Two strictly correlated electrons in a spherical harmonic dot

In continuous three-dimensional space, two electrons have the angle-averaged density ρ of oscillator orbitals of unit length. By radial nodes and angular momentum, the occupations are 3/2 in (0, 0) and 1/2 in (1, 0). Pairs at distance d repel with w = 1/d. V is the least mean repulsion of any plan, a joint distribution of the two positions with density ρ.

Bounds on the repulsion are rounded outwards (lower ones down, upper ones up). Percentages come from the printed numbers, and the most that a wavefunction can save is rounded up.

The distance is at most r₁ + r₂, with equality on opposite sides of the centre. Its mean is therefore at most ∫rρ ≈ 1.5·1.128 + 0.5·1.693 ≈ 2.539, and as w is falling and convex, V ≥ w(∫rρ) ≥ 0.393. Placing the second electron at −r₁ gives V ≤ ∫ρ/(4r) ≤ 0.541. Convexity also makes it best to match small radii with large ones, since swapping partners brings two distances closer together whenever one pair has both larger radii. With N(r) the mean number within r, the optimal plan has N(r₁) = t and N(r₂) = 2 − t, for t uniform in (0, 1). The two radii meet at r = 1.17.

To bound its energy, cut t into K equal slices. Since w is convex, a pair's mean repulsion in a slice is at least w at its mean distance (Jensen), and at most the chord of w there, drawn across all distances that the positions' ranges allow (w at the least, if they are unbounded). For K = 5, with the chords from unrounded radii:
t | inner radius | outer radius | mean distance | repulsion ≥ | ≤
0 to 0.2 | 0 to 0.531 | 2.16 to ∞ | 0.3873 + 2.485 | 0.348 | 0.464
0.2 to 0.4 | 0.531 to 0.709 | 1.82 to 2.16 | 0.624 + 1.98 | 0.384 | 0.388
0.4 to 0.6 | 0.709 to 0.861 | 1.57 to 1.82 | 0.786 + 1.69 | 0.403 | 0.407
0.6 to 0.8 | 0.861 to 1.01 | 1.35 to 1.57 | 0.93552 + 1.4566 | 0.418 | 0.421
0.8 to 1 | 1.01 to 1.17 | 1.17 to 1.35 | 1.09 + 1.26 | 0.425 | 0.429

Averaging over the slices, with the last upper bound standing for V in gap/V:
K | V ≥ | V ≤ | gap/V | time
1 | 0.393 | 0.855 | 117% | <0.01 s
2 | 0.395 | 0.514 | 30% | <0.01 s
5 | 0.3956 | 0.4218 | 6.6% | 0.02 s
20 | 0.3961 | 0.3994 | 0.83% | 0.06 s
100 | 0.39620 | 0.39655 | 0.088% | 0.3 s
500 | 0.396205 | 0.396250 | 0.011% | 1 s

The dual certificate is the Kantorovich potential u, with u′(r) = w′(r + f), where f is the partner's radius, and u(∞) = 0. Then u(r₁) + u(r₂) − w(d) is greatest on the plan, where it equals 0.751, so V = ∫ρu − 0.751. Uncertified values:
r | N(r) | f | w(r + f) | u(r) | u(f)
0.18 | 0.010 | 3.041 | 0.310 | 0.737 | 0.324
0.32 | 0.051 | 2.62 | 0.340 | 0.722 | 0.368
0.48 | 0.154 | 2.26 | 0.365 | 0.702 | 0.413
0.63 | 0.305 | 1.97 | 0.385 | 0.681 | 0.455
0.75 | 0.452 | 1.75 | 0.400 | 0.662 | 0.488
0.86 | 0.598 | 1.57 | 0.412 | 0.644 | 0.518
0.97 | 0.746 | 1.407 | 0.421 | 0.625 | 0.546
1.1 | 0.914 | 1.25 | 0.426 | 0.602 | 0.575
1.2 | 1.034 | 1.14 | 0.427 | 0.583 | 0.594
1.5 | 1.341 | 0.905 | 0.416 | 0.530 | 0.637
1.8 | 1.584 | 0.722 | 0.397 | 0.480 | 0.667
2.3 | 1.861 | 0.462 | 0.362 | 0.408 | 0.704

Two independent electrons with this density would repel by half the Hartree energy, 0.7197. Keeping one inside r = 1.17 and one outside, at random angles, gives the outer one's ⟨1/r⟩ = 0.5978, which gains 38% of the possible saving. No wavefunction with this density can save more than 45.0% of the 0.7197.